Three proposed lower bounds for masses 5, 1 and ∞ and charges −1, −1 and 12

In the 3D continuum (ħ = 1), three particles with masses 5, 1 and ∞ and charges −1, −1 and 12 have
H = p₁²/10 + p₂²/2 + 1/r₁₂ − 12/r₁₃ − 12/r₂₃.
E is the bottom of the spectrum, with particle 3 fixed.
Test these claims.
(a) In the bare ground state ⟨r₁₂⟩ ≤ 0.1283, so Cauchy–Schwarz bounds 1/r₁₂ by 1/0.1283 times its projector, and E ≥ −432 + 1/0.1283.
(b) 1/r₁₂ ≥ 1/(r₁₃ + r₂₃) ≥ (1/r₁₃ + 1/r₂₃)/4 lowers both attractions by 1/4, so E ≥ −5·(47/4)²/2 − (47/4)²/2.
(c) In exp(−60r₁₃ − 12r₂₃), H has a mean of −420.611 and a variance of 111.5. Free particles have energy 0, so by Temple's inequality E ≥ −420.611 − 111.5/420.611.

Final and intermediate bounds are rounded outwards (lower ones down, upper ones up), with their coefficients rounded in the safe direction and a claim's variance up. Gaps come from the printed bounds.

1. A trial state. Any state's mean energy bounds E from above. Put r₁₂ = x + y, r₁₃ = x + z, r₂₃ = y + z, with volume r₁₂r₁₃r₂₃ dx dy dz. For the weight exp(−αx − βy − γz), let Π = αβγ. In units of 1/Π³, the overlap (the integral of 1) is 2(α + β + γ)(αβ + αγ + βγ) − 4Π, and the integral of 1/r₁₂ is 2α²β² + (α + β + γ)Π. By parts, ψ = e^(−F) has ⟨p²⟩ = ⟨∇²F⟩/2. Take ψ = exp(−11r₁₃/2 − r₂₃).
ψ² has (α, β, γ) = (11, 2, 13), Π = 286 and overlap 2·26·191 − 4·286 = 8788. 1/r₁₂ gives 2·22² + 7436 = 8404, 1/r₁₃ gives 2·143² + 7436 = 48334 and 1/r₂₃ gives 2·26² + 7436 = 8788.
Then p₁² gives (11/2)·48334 = 265837 and p₂² gives 8788. The kinetic energy is 0.1·265837 + (1/2)·8788 = 30977.7 and the net attraction is −8404 + 12·48334 + 12·8788 = 677060.
Multiplying the exponents by λ gives ⟨H⟩ ≤ 3.525λ² − 77.0436λ. At λ ≈ 10.93, E ≤ −77.0436²/(4·3.525) ≤ −420.97.

2. A bound that holds. Without 1/r₁₂ the ground state is exp(−60r₁₃ − 12r₂₃), at −360 − 72 = −432, and the next level is 54 higher. The bare ground state has ⟨r₁₂⟩ = 3/120 + 3/24 − (3·60² + 7·60·12 + 3·12²)/(2·72³) ≤ 0.1283, so by Cauchy–Schwarz 1/r₁₂ is at least 1/0.1283 times its projector. That lifts this one state and leaves the next level where it is.
E ≥ −432 + min(1/0.1283, 54) ≥ −424.21.

3. The claims.
(a) comes to −424.21 (rounded down), and is sound. States orthogonal to the bare one get no repulsion from the projector, and start 54 higher, which is at least 1/0.1283 ≈ 7.794.
(b) comes to −414.19 (rounded down), and is false: the trial state lies at least 6.78 below it. The second inequality is reversed: at the radii 1/60 and 1/6 its sides are 5.45 and 16.5.
(c) comes to −420.88 (rounded down), and is false: the trial state lies at least 0.09 below it. Temple needs the rest of the spectrum to lie above 0, but a continuum already starts at −360.

Result: −424.21 ≤ E ≤ −420.97. Relative to the trial state's total binding, 420.97, the gaps are 0.77% (Bazley) and 0.77% (claim (a)).